Casimir bounds for spins 1/2 on a closed ladder of 4 rungs with crossed diagonals

All 8 sites have spin s = 1/2. H = Σ J Sᵢ·Sⱼ over 20 bonds:
J = 3 on 1–5, 2–6, 3–7, 4–8
J = 2 on 1–6, 1–8, 2–5, 2–7, 3–6, 3–8, 4–5, 4–7
J = 1 on 1–2, 1–4, 2–3, 3–4, 5–6, 5–8, 6–7, 7–8
Bound E₀, the lowest of its 256 energies, by splitting H into solvable pieces.

Bounds are rounded outwards (lower ones down, upper ones up). Gaps, the slack and its shares come from the printed numbers.

If H is a sum of pieces, E₀ is at least the sum of their lowest eigenvalues. S(A) sums the spins on the sites A, so S(A)² = Σ s(s+1) + 2Σ Sᵢ·Sⱼ. Two such spins of sizes a and b, coupled to c (written a ⊗ b → c), have S(A)·S(B) = [c(c+1) − a(a+1) − b(b+1)]/2. Images are under the 16 symmetries generated by (2 4)(6 8), (1 2)(3 4)(5 6)(7 8) and (1 5)(2 6)(3 7)(4 8).

Minimizing each bond, E₀ ≥ −8×(1/2)×(1/2 + 1) − 4×3×(1/2)×(1/2 + 1) − 8×2×(1/2)×(1/2 + 1) = −27. That would need S₁·S(2,4,5,6,8) = −5×0.75 = −3.75, below its minimum −1.75.

A star is a site with some of its neighbours. A linear program shares the couplings among stars:
  0.5 S₁·S(2,5,6,8) ≥ −0.5×(1/2)×(2 + 1) = −0.75 [16 images]
  S₁·S₅ ≥ −(1/2)×(1/2 + 1) = −0.75; likewise S₂·S₆, S₃·S₇ and S₄·S₈
Pairs in several pieces get their full J: 2×0.5 = 1 on 1–2; 1 + 4×0.5 = 3 on 1–5; 4×0.5 = 2 on 1–6 (and pairs equivalent by symmetry). So E₀ ≥ −16×0.75 − 4×0.75 = −15. No weights do better: ⟨Sᵢ·Sⱼ⟩ = −0.25 on 1–2, 1–4, 1–6, 1–8, 2–3, 2–5, 2–7, 3–4, 3–6, 3–8, 4–5, 4–7, 5–6, 5–8, 6–7, 7–8; −0.75 on 1–5, 2–6, 3–7, 4–8 obeys all such inequalities at this energy. But it makes S(1,2,5,6)² = 3 + 2×(−4×0.25 − 2×0.75) = −2, below its minimum 0.

Adding triangles and tetrahedra:
  0.5 S₁·S(5,6,8) ≥ −0.5×(1/2)×(3/2 + 1) = −0.625 [8 images]
  0.5 S(1,2,5,6)² ≥ 0; likewise S(1,4,5,8)², S(2,3,6,7)² and S(3,4,7,8)²
Pairs in several pieces get their full J: 2×1 + 2×0.5 = 3 on 1–5; 1 + 2×0.5 = 2 on 1–6 (and pairs equivalent by symmetry). Subtract the squares' s(s+1) terms, 8×0.75 = 6. So E₀ ≥ −8×0.625 − 6 = −11. Bicliques such as S(1,3,5,7)·S(2,4,6,8) gain nothing.

Any state's mean energy bounds E₀ from above. A collinear state with 5, 6, 7, 8 down frustrates 1–2, 1–4, 2–3, 3–4, 5–6, 5–8, 6–7, 7–8 and gives −4×0.75 − 8×0.5 + 8×0.25 = −5. In a coupled state Sᵢ acts as gᵢS(A) (projection theorem), with g = 1 at first. Joining A to B adds the energy K times the product S(A)·S(B), where K = Σ J gᵢgⱼ over the bonds between them:
  Align S(1,4) to 1: g = 1/2, inner bonds 1×0.25 = 0.25.
  Align S(2,3) to 1: g = 1/2, inner bonds 1×0.25 = 0.25.
  Align S(5,8) to 1: g = 1/2, inner bonds 1×0.25 = 0.25.
  Align S(6,7) to 1: g = 1/2, inner bonds 1×0.25 = 0.25.
  S(1,4) with S(5,8), 1 ⊗ 1 → 0: product (0 − 2 − 2)/2 = −2, K = 2×3×(1/2)×(1/2) + 2×2×(1/2)×(1/2) = 2.5, energy −5.
  S(2,3) with S(6,7), 1 ⊗ 1 → 0: product (0 − 2 − 2)/2 = −2, K = 2×3×(1/2)×(1/2) + 2×2×(1/2)×(1/2) = 2.5, energy −5.
So E₀ ≤ 4×0.25 − 2×5 = −9, with S = 0.

method | certified E₀ | relative gap to −9.9374
20 bonds | ≥ −27.0000 | 172%
+ 208 stars | ≥ −15.0000 | 51%
+ 20 triangles and tetrahedra | ≥ −11.0000 | 11%
+ 129 bicliques | ≥ −11.0000 | 11%
+ mixtures of S(A)², S(B)², S(A)·S(B) (<0.1 s) | ≥ −11.0000 | 11%
SDP, ⟨O†O⟩ ≥ 0 for O linear in the spins (5 moments, <0.1 s) | ≥ −15.0001 | 51%
SDP, O quadratic (31 moments, <0.1 s) | ≥ −9.9524 | 0.15%
collinear | ≤ −5.0000 | 50%
coupled | ≤ −9.0000 | 9.4%
diagonalization (blocks ≤ 28, <0.1 s) | −9.9375 to −9.9374 | 0

Uncertified ⟨Sᵢ·Sⱼ⟩, averaged over images, in the ground state (coupled state in brackets): 0.179 (0.125) on 1–2, −0.612 (−0.500) on 1–5, −0.252 (−0.250) on 1–6. The last split's slack, −9.9374 + 11 = 1.0626, divides among its pieces by how far their means in that state (from unrounded correlations) exceed their minima:
piece | mean | minimum | share with images
0.5 S₁·S(5,6,8) | −0.558 | −0.625 | 50%
0.5 S(1,2,5,6)² | 0.131 | 0 | 49%
Rounding makes the shares total 99%.

Diagonalization finds S = 0 for the ground state. It puts other total spins, led by 1, above −7.6681, so at least 2.2693 higher.